Rotational levels of ⁹Be⁸⁰Se up to J = 80

For the ¹Σ⁺ state of ⁹Be⁸⁰Se, let ρ = r/(1.901 Å) > 0 be the scaled bond length and z = 1 − 1/ρ. At rotational quantum number J, in cm⁻¹,

H_J = 0.576(−d²/dρ² + J(J + 1)/ρ²) + V, V = 287500z² − 234000z³ − 481000z⁴ − 14000z⁵ + 7400000z⁶.

The constant B = 0.576 belongs to the reduced mass 8.0989 u. V was fitted to CCSD(T)/def2-TZVPP energies from 1.63 to 2.27 Å (rms error 5 cm⁻¹ about its unrounded minimum) and made to keep a single well outside that range; the rounded numbers define H_J.

Bound the lowest eigenvalue E(J) for J ≤ 80, and the rotational constant B₀ = 0.576⟨1/ρ²⟩ of the J = 0 state. All claims are about this model, not about experiment.

Bounds, including the coefficients of linear ones, the range of B₀'s percentage change and any figure marked "at least", are rounded outwards (lower ones down, upper ones up). Gaps and percentages come from the printed numbers.

By Sturm's theorem V ≥ 227600z² for all z < 1. The right side is Kratzer's potential, 227600/ρ² − 455200/ρ + 227600. Its 1/ρ² term joins the centrifugal one, leaving a Coulomb problem at any J. With g = 227600/0.576 = 395138.889 and n = ½ + √(g + (J + ½)²),

E(J) ≥ 227600·(1 − g/n²).

At J = 0, n = 629.100938 and E ≥ 361.7; at J = 80, n = 634.234281 and E ≥ 4025.3. The curve 227000z², also under V and with its own g = 394097.222, gives a lower bound β on the next level when n is raised by 1.

Trial functions ρ^p exp(−bρ) have rational moments. For J = 0 take p = 704.6 and b = 703, so that (1409.2 − k)⟨zᵏ⁺¹⟩ = (3.2 − 2k)⟨zᵏ⟩ + k⟨zᵏ⁻¹⟩ and ⟨z⟩ = 0.00227, ⟨z²⟩ = 0.000712061, ⟨z³⟩ = 2.82×10⁻⁶, ⟨z⁴⟩ = 1.51×10⁻⁶, ⟨z⁵⟩ = 2.86×10⁻⁹ and ⟨z⁶⟩ = 5.38×10⁻⁹. The kinetic energy is 0.576·703²/1408.2 = 202.148 and ⟨V⟩ = 204.718 − 0.660 − 0.728 − 4×10⁻⁵ + 0.040. The sum ε, rounded up below, is an upper bound, and with the variance σ² Temple's lower bound is ε − σ²/(β − ε).

J | Kratzer's bound | p | b | ε | σ² | β | Temple's bound
0 | 361.7 | 704.6 | 703 | 405.52 | 116 | 1081 | 405.34
20 | 602.8 | 704.2 | 702 | 646.30 | 117 | 1320.9 | 646.12
40 | 1300.2 | 703.9 | 700 | 1343.40 | 120 | 2015 | 1343.21
60 | 2445.6 | 700.8 | 694 | 2490.03 | 125 | 3154.9 | 2489.84
80 | 4025.3 | 696.7 | 686 | 4075.02 | 133 | 4727 | 4074.80

At J = 80 the gap between the bounds, relative to the rotational energy 3669, is 1.4% with Kratzer's curve (300 ms) and 0.0060% with Temple's (60 ms, given β). Mixing in the powers ρ^(p−2) to ρ^(p+2) gives [4074.953781, 4074.953839], or 1.6×10⁻⁶% (3 ms, given β, p and b), and with ρ^(p−4) to ρ^(p+4) the gap is 2.7×10⁻⁸% (7 ms). Those nine functions give 405.468093 ≤ E(0) ≤ 405.468094, 646.249250 ≤ E(20) ≤ 646.249251, 1343.343433 ≤ E(40) ≤ 1343.343434, 2489.975767 ≤ E(60) ≤ 2489.975768 and 4074.953830 ≤ E(80) ≤ 4074.953831.

H_J is linear in λ = J(J + 1), so E is a minimum of linear functions and concave in λ. It lies above the chord from λ = 0 to 6480, and below the line given by the J = 0 trial function, whose ⟨1/ρ²⟩ is 1406²/(1409.2·1408.2). For all 81 values of J at once,

405.468 + 0.566278λ ≤ E(J) ≤ 405.52 + 0.573795λ.

At J = 40 (λ = 1640) this reads 1334.16392 ≤ E ≤ 1346.5438. The chord loses 9.2 there, against 43 for Kratzer's curve.

B₀ is the slope at λ = 0, so it lies between the slopes of the chords on either side. The operator is just as well defined for the unphysical λ = ±¼. Thirteen functions give E ≥ 405.324649533 at λ = −¼, E ≤ 405.468093424 at 0 and E ≥ 405.611537169 at ¼, so 0.57377498 ≤ B₀ ≤ 0.57377557. Zero-point motion thus changes the rotational constant of ⁹Be⁸⁰Se by −0.3863% to −0.3861%. Dunham's first-order estimate, with ω = 2√(0.576·287500) and a₁ = −234000/287500 − 2, is B + 3B²(1 + a₁)/ω = 0.57378169, too high by at least 6.1×10⁻⁶.

Concavity also makes the rigid rotor E(0) + B₀λ an upper bound. Its certified excess, beside the usual centrifugal estimate (0.576²/287500)λ², is:

J | excess | estimate
20 | [0.20433, 0.20459] | 0.203566
40 | [3.11562, 3.11660] | 3.1038
60 | [15.5087, 15.5110] | 15.4586
80 | [48.5761, 48.5800] | 48.457

At J = 80 the estimate is too low by at least 0.11.

Gaps and ratios use the printed bounds unless stated. Intermediate decimals and uncertified values are each rounded from full precision.